A one-dimensional complex A₂B with contact forces

The real line holds two bosons A of mass 5 and charge −1 and one particle B of mass 1 and charge 4. H = Σpᵢ²/2mᵢ + Σgᵢⱼδ(xᵢ − xⱼ) over three pairs (ħ = 1), with the charges' products g(AA) = 1 and g(AB) = −4. Is A₂B stable, and where is the bottom E of its spectrum?

Decimal bounds, including those on the margin of stability, are rounded outwards (lower ones down, upper ones up). Percentages come from the printed bounds.

A pair of reduced mass μ has the cusp exp(−κ|x|), with κ = −μg: κ(AA) = −1 × 5/2 = −5/2 and κ(AB) = 4 × 5/6 = 10/3. So AB is bound at −½ × 10/3 × 4 = −20/3.

Hall–Post: the internal kinetic energy is the sum of the pairs' relative ones with weights (mᵢ + mⱼ)/11, and each weight divides that pair's energy. Dropping the AA repulsion leaves E ≥ −2 × (20/3)/(6/11) = −220/9 ≥ −24.4445.

Barta: E is at least the least Hψ/ψ of any positive ψ. The product ψ of the three cusps cancels every δ, and decays in each gap at the rate a = Σκ of the pairs spanning it. With vᵢ = −∂ᵢ ln ψ/mᵢ, the two orderings up to reflection have
ordering | a | v | Hψ/ψ = −Σ½mv² | probability
AAB | 5/6, 20/3 | −1/6, −7/6, 20/3 | −5/72 − 245/72 − 200/9 = −925/36 | 1/5
ABA | 5/6, 5/6 | −1/6, 0, 1/6 | −5/72 − 5/72 = −5/36 | 4/5
The least value, in AAB, proves E ≥ −925/36 ≥ −25.6945. The probabilities go as 1/Πa, halved for ABA with no separate mirror image, and averaging gives E ≤ −21/4 = −5.2500.

The v need not be a gradient. Squaring ∂ᵢ + mᵢvᵢ proves E ≥ −max Σ½mv² whenever the separation speeds of two neighbours, before and after their exchange, add up to at least −2g: −2 for AA and 8 for AB. The optimum rounds to this, with v reversed and negated in mirror images.
ordering | v | Σ½mv²
AAB | −0.02, −1.02, 5.19 | 16.07005
ABA | −1.79, 0, 1.79 | 16.0205
In AAB, for instance, AA has 2 × (−1) = −2 and AB has 6.21 + 1.79 = 8 with ABA. Hence E ≥ −16.07005.

For an upper bound, let the rate in a gap depend freely on the two groups that it separates: a = 4.1 for A–AB and 5.8 for B–A₂.
ordering | probability | v | Σ½mv² | contacts Σga
AAB | 0.5857 | −0.82, −0.34, 5.8 | 18.79 | 4.1 − 23.2 = −19.1
ABA | 0.4143 | −0.82, 0, 0.82 | 3.362 | −16.4 − 16.4 = −32.8
The unrounded entries give E ≤ −12.3773, and sums of 3, 8 and 24 such functions, with identical particles told apart and then symmetrized, give −13.0021, −13.1782 and −13.2054 (0.77 s).

Against E ≤ −13.2054, relative gaps are 85% for Hall–Post, 95% for Barta and 22% for the unrounded v, whose bound is −16.0590 (6 ms). Dropping the AA repulsion lowers that to −17.174. Uncertified, the optimum's multipliers (and the trial state) give probability 0.775 (0.638) to AAB and 0.225 (0.362) to ABA, while ⟨δ⟩ is 0.07 (2.02) for AA and 4.02 (3.55) for AB.

Thresholds are −20/3 for A + AB and 0 for B + A₂. So A₂B is stable, by at least 6.5387 and at most 9.3924, against A + AB.